Free energy of the spin-½ XY model on the trilayer square lattice with two types of bond at T = 3

The infinite trilayer square lattice has sites A, B and C in each cell (x,y). With a bare letter meaning cell 0, the bonds of type 1 are the translates of A–B, B–B(1,0), B–B(0,1) and B–C; those of type 2 are the translates of A–A(1,0), A–A(0,1), C–C(1,0) and C–C(0,1). Each site has Pauli matrices X, Y, Z, and H is the sum of XᵢXⱼ + YᵢYⱼ over bonds of type 1 and −(1/2) XᵢXⱼ − (1/2) YᵢYⱼ over bonds of type 2. Bound f = −T ln tr e^(−H/T) per site.

Bounds are rounded outwards (lower ones down, upper ones up). Gaps and their scale Δ come from the printed numbers, and Δ is rounded up.

Cover the lattice with copies of a tile of N sites. The product of their Gibbs states gives Nf ≤ −T ln tr e^(−H_tile/T) + ⟨cut bonds⟩ (Gibbs–Bogoliubov). For a lower bound, put bonds related by H's symmetries in one class, and divide each coupling in the tile by the share of its class that the tiles keep. H is then the mean of that tiling's symmetric images, and as f is concave in H, Nf is at least the scaled tile's free energy.

The tile 1 = A, 2 = B, 3 = C has these levels, with Sᶻ = ΣZᵢ/2.
Sᶻ = ±1/2: on ↑↑↓, ↑↓↑, ↓↑↑, [0, 2, 0; 2, 0, 2; 0, 2, 0] gives −2√2, 0, 2√2
Sᶻ = ±3/2: 0
The trace is 2e^(0.9428) + 4 + 2e^(−0.943) ≈ 9.913, and the cut bonds average zero, so f ≤ −2.2938. It lacks a class of bond, and so gives no lower bound.

The tile 1 = A(0,−1), 2 = B(0,−1), 3 = C(0,−1), 4 = A, 5 = B, 6 = C, repeated by (1,0) and (0,2), has these levels.
Sᶻ = 0: −6.333, −5.399, (−3 − √33)/2, −4, (−1 − √41)/2, (1 − √41)/2, −1.401, (3 − √33)/2, −1.336, −1, 1, 1.336, (−3 + √33)/2, 1.401, (−1 + √41)/2, (1 + √41)/2, 4, (3 + √33)/2, 5.399, 6.333
Sᶻ = ±1: the characteristic polynomial has the factor E⁴ − 45E² + 388, and the levels are −5.777, −√17 (×2), −3.410, −3, 0 (×5), 3, 3.410, √17 (×2), 5.777
Sᶻ = ±2: on ↑↑↑↑↑↓, ↑↑↑↑↓↑, ↑↑↑↓↑↑, ↑↑↓↑↑↑, ↑↓↑↑↑↑, ↓↑↑↑↑↑, [0, 2, 0, −1, 0, 0; 2, 0, 2, 0, 2, 0; 0, 2, 0, 0, 0, −1; −1, 0, 0, 0, 2, 0; 0, 2, 0, 2, 0, 2; 0, 0, −1, 0, 2, 0] gives (−1 − √41)/2, (1 − √41)/2, −1, 1, (−1 + √41)/2, (1 + √41)/2
Sᶻ = ±3: 0
With them unrounded, the trace is e^(2.11) + 2e^(1.93) + e^(1.80) + e^(1.46) + 4e^(1.37) + … ≈ 111.8, so f ≤ −2.3583. Scaling 1–4, 2–5, 3–6 by 4 makes the trace e^(16/3) + 4e^(4.11) + e^(3.34) + e^(3.15) + e^(2.92) + … ≈ 690.4, so f ≥ −3.2687.

These are the bounds from the tiles found to keep the most squared coupling, with times that leave out that search.
N | bonds kept | f ≥ | f ≤ | time
3 | 2 of 8 | – | −2.2938 | 0.01 s
6 | 7 of 16 | −3.2687 | −2.3583 | 0.02 s
9 | 12 of 24 | −3.0139 | −2.3795 | 0.07 s
12 | 20 of 32 | −2.8230 | −2.4253 | 2 s

Now order the sites by y, then x, then letter. Give each a shield, a few earlier sites, and let h be its bonds to earlier sites. By strong subadditivity, f is at least the mean over sites of ⟨h⟩ − T[S(site and shield) − S(shield)]. Each term alone is at least −T ln λmax(R), where R is e^(−h/T) traced over the site.
A has the earlier neighbours A(−1,0), A(0,−1), and R has eigenvalues 2.000, 2.113 (×2), 2.226. Its shield then grows by B(−1,0), B(0,−1), B(1,−1), A(1,−1).
B has the earlier neighbours A, B(−1,0), B(0,−1), and R has eigenvalues 2.231 (×4), 2.744 (×2), 3.773 (×2). Its shield then grows by B(1,−1), C(−1,0), C(0,−1).
C has the earlier neighbours B, C(−1,0), C(0,−1), and R has eigenvalues 2.073 (×2), 2.231 (×2), 2.352 (×2), 2.754 (×2). Its shield then grows by C(1,−1), B(1,−1), B(−1,0).
So −ln(2.226 × 3.773 × 2.754) gives f ≥ −3.15. The Markov entropy decomposition instead minimizes that mean over density matrices that agree wherever their images under H's symmetries overlap, with shields grown to k sites. Its gap to the best tiling's f ≤ −2.4253 is given relative to Δ = 0.521, the most that the best lower bound lets f lie below −T ln 2.
k | unknown averages | f ≥ | gap/Δ | time
2 | 28 | −2.7248 | 57% | 0.2 s
3 | 41 | −2.7032 | 53% | 0.2 s
4 | 138 | −2.6176 | 37% | 0.5 s
5 | 645 | −2.6077 | 35% | 3 s
6 | 1626 | −2.5995 | 33% | 40 s

These are some uncertified averages in the density matrices that attain those bounds, with a dash where none of them holds the sites.
average | k = 2 | k = 3 | k = 6
⟨XX⟩ on A, B | −0.270 | −0.249 | −0.241
⟨XX⟩ on B, B(1,0) | −0.411 | −0.380 | −0.326
⟨XX⟩ on A, A(1,0) | 0.190 | 0.207 | 0.154
⟨XX⟩ on A, B(−1,0) | 0.137 | 0.022 | 0.031
⟨XX⟩ on A(−1,0), A(0,−1) | 0.584 | 0.561 | 0.095
⟨XX⟩ on A(0,−1), B(−1,0) | – | −0.147 | −0.045
⟨XX⟩ on B(−1,0), B(0,−1) | 0.582 | 0.582 | 0.258

With translations as the only lattice symmetry, k = 4 gives −2.7211. For comparison, the high-temperature series −T ln 2 − (5/3)T⁻¹ + (67/24)T⁻³ is no bound. It is set beside the bounds on f here.
T | k = 4 ≥ | tiles ≤ | series
12 | −8.458 | −8.414 | −8.455
6 | −4.438 | −4.347 | −4.424
3 | −2.618 | −2.425 | −2.532
3/2 | −1.950 | −1.594 | −1.324
3/4 | −1.804 | −1.269 | 3.875